Cutting a C₂₁H₁₅ cation with four hexagons into fragments: lower bounds in the Hubbard model

The neutral parent is C₂₁H₁₅, with the SMILES [CH2]C=C1C=CC2=C3C1=CC1=C(C=C)C=CC=C1C3=CC=C2. Its 21 carbons, numbered in that order, have one π orbital each, and the 24 bonds are 1–2–…–13, 14–15–…–21, 3–8, 6–21, 7–18, 10–17 and 11–14. The Hamiltonian is H = −t Σ hᵢⱼ + U Σ nᵢ↑nᵢ↓, where hᵢⱼ = Σσ (c†ᵢσ cⱼσ + h.c.) hops along a bond. Here t = 1 and U = 8, so energies are in units of t.

We bound E₀, the lowest energy of this finite lattice model with 20 π electrons, using interacting pieces of at most six atoms.

Bounds are rounded outwards (lower ones down, upper ones up). Gaps and percentages come from the printed numbers.

From above, the best determinant found, with Sᶻ = 1, gives −6.922 and a matrix-product state of bond dimension 300 gives E₀ ≤ −9.513, with a hopping energy of −15.9. For a lower bound, put xᵢ = nᵢ − 1 and qᵢ = xᵢ²/2. Since Σxᵢ = −1, the on-site terms equal 8Σqᵢ − 4, and any multiple μ(Σxᵢ + 1) can be subtracted. If H is cut into pieces, E₀ is at least the sum of their lowest eigenvalues, each taken over all electron numbers N and spins S (Anderson's bound).

Start with the bonds. Each term is shared equally among those of the 24 pieces that contain it. Here μ = −3.6, which leaves a constant of −0.4. Like pieces share a row.

piece | how many | N, S | energy ≥
−h₁₂ + 8q₁ + 4q₂ + 3.6x₁ + 1.8x₂ | 2 | 1, 1/2 | −0.705
−h₂₃ + 4q₂ + (8/3)q₃ + 1.8x₂ + 1.2x₃ | 10 | 2, 0 | −0.953
−h₃₈ + (8/3)(q₃ + q₈) + 1.2(x₃ + x₈) | 7 | 2, 0 | −1.071
−h₄₅ + 4(q₄ + q₅) + 1.8(x₄ + x₅) | 5 | 2, 0 | −0.829

So E₀ ≥ −0.4 − 2×0.705 − 10×0.953 − 7×1.071 − 5×0.829 = −22.982. The pieces' ground states disagree: ⟨q₂⟩ is 0.094 in {2, 3} but 0.275 in {1, 2} (the trial state has 0.047). Moving a little of a term to the piece where it contributes the higher energy raises the sum.

The next table tunes the shares, then adds a free-electron piece that spans the whole graph (its minimum is −Σ|one-electron levels|), and then lets overlapping pieces trade terms Sᵢ·Sⱼ, xᵢxⱼ and longer hops that cancel in the sum. Each entry has its own tuned μ. A piece that lies inside a larger one is dropped. A linking piece is a bond that those rings miss, with its neighbours if that makes at most six.

pieces | how many | atoms in each | equal | tuned | free piece | trades | gap/hopping energy | seconds
bonds | 24 | 2 | −22.93 | −22.77 | −20.19 | −20.19 | 67% | 4.3
stars (an atom and its neighbours) | 19 | 3–4 | −13.90 | −12.39 | −12.39 | −12.30 | 18% | 7.6
connected triples | 35 | 3 | −15.68 | −14.33 | −14.33 | −14.29 | 30% | 18
hexagons with linking pieces | 6 | 5–6 | −11.99 | −11.63 | −11.63 | −11.53 | 13% | 21
connected sets of four | 61 | 4 | −15.28 | −12.06 | −12.06 | −11.87 | 15% | 160
bonds with all their neighbours | 22 | 4–6 | −13.57 | −11.49 | −11.49 | −11.28 | 11% | 110

For the bonds with all their neighbours, the three steps remove 51%, 0% and 5% of the equal shares' gap.

Here is a whole certificate on the hexagons with linking pieces, with the shares from the column “tuned” rounded. Here μ = −2.5, which leaves a constant of −1.5. A piece's slack is its mean in the trial state less its bound.

piece | copies | N, S | energy ≥ | slack
−(h₁₂ + h₂₃) − 0.4h₃₄ − 0.5h₃₈ + 8(q₁ + q₂) + 5.1q₃ + 1.4(q₄ + q₈) + 2.5(x₁ + x₂) + 1.5x₃ + 0.4(x₄ + x₈) | 1 | 5, 1/2 | −1.138 | 0.182
−0.6h₃₄ − 0.5(h₃₈ + h₆₇) − (h₄₅ + h₅₆) − 0.4h₇₈ + 2.9q₃ + 6.6q₄ + 8q₅ + 4q₆ + 2.7q₇ + 2.6q₈ + x₃ + 2.1x₄ + 2.5x₅ + 1.2x₆ + 0.8(x₇ + x₈) | 1 | 5, 1/2 | −1.675 | 0.354
−0.5h₆₇ − (h₆,₂₁ + h₁₈,₁₉ + h₁₉,₂₀ + h₂₀,₂₁) − 0.4h₇,₁₈ + 4q₆ + 2.2q₇ + 3.5q₁₈ + 8(q₁₉ + q₂₀ + q₂₁) + 1.3x₆ + 0.7x₇ + 1.1x₁₈ + 2.5(x₁₉ + x₂₀ + x₂₁) | 1 | 5, 1/2 | −2.069 | 0.380
−0.6(h₇₈ + h₇,₁₈ + h₁₀,₁₇) − (h₈₉ + h₉,₁₀ + h₁₇,₁₈) + 3.1q₇ + 4(q₈ + q₁₀) + 8q₉ + 4.7q₁₇ + 4.5q₁₈ + x₇ + 1.3(x₈ + x₁₀) + 2.5x₉ + 1.2x₁₇ + 1.4x₁₈ | 1 | 5, 1/2 | −2.327 | 0.769
−0.5h₁₀,₁₁ − (h₁₁,₁₂ + h₁₂,₁₃) − 0.4h₁₁,₁₄ + 1.5q₁₀ + 5.2q₁₁ + 8(q₁₂ + q₁₃) + 1.2q₁₄ + 0.5x₁₀ + 1.5x₁₁ + 2.5(x₁₂ + x₁₃) + 0.3x₁₄ | 1 | 5, 1/2 | −1.130 | 0.188
−0.5h₁₀,₁₁ − 0.4h₁₀,₁₇ − 0.6h₁₁,₁₄ − (h₁₄,₁₅ + h₁₅,₁₆ + h₁₆,₁₇) + 2.5q₁₀ + 2.8q₁₁ + 6.8q₁₄ + 8(q₁₅ + q₁₆) + 3.3q₁₇ + 0.7x₁₀ + x₁₁ + 2.2x₁₄ + 2.5(x₁₅ + x₁₆) + 1.3x₁₇ | 1 | 6, 0 | −1.878 | 0.331

So E₀ ≥ −1.5 − 1.138 − 1.675 − 2.069 − 2.327 − 1.130 − 1.878 = −11.717. The slacks add up to 2.204, which is this certificate's gap, and 35% of that lies in the piece on {7, 8, 9, 10, 17, 18}. The best entry in the table of all the cuts gives −11.28 ≤ E₀ ≤ −9.513.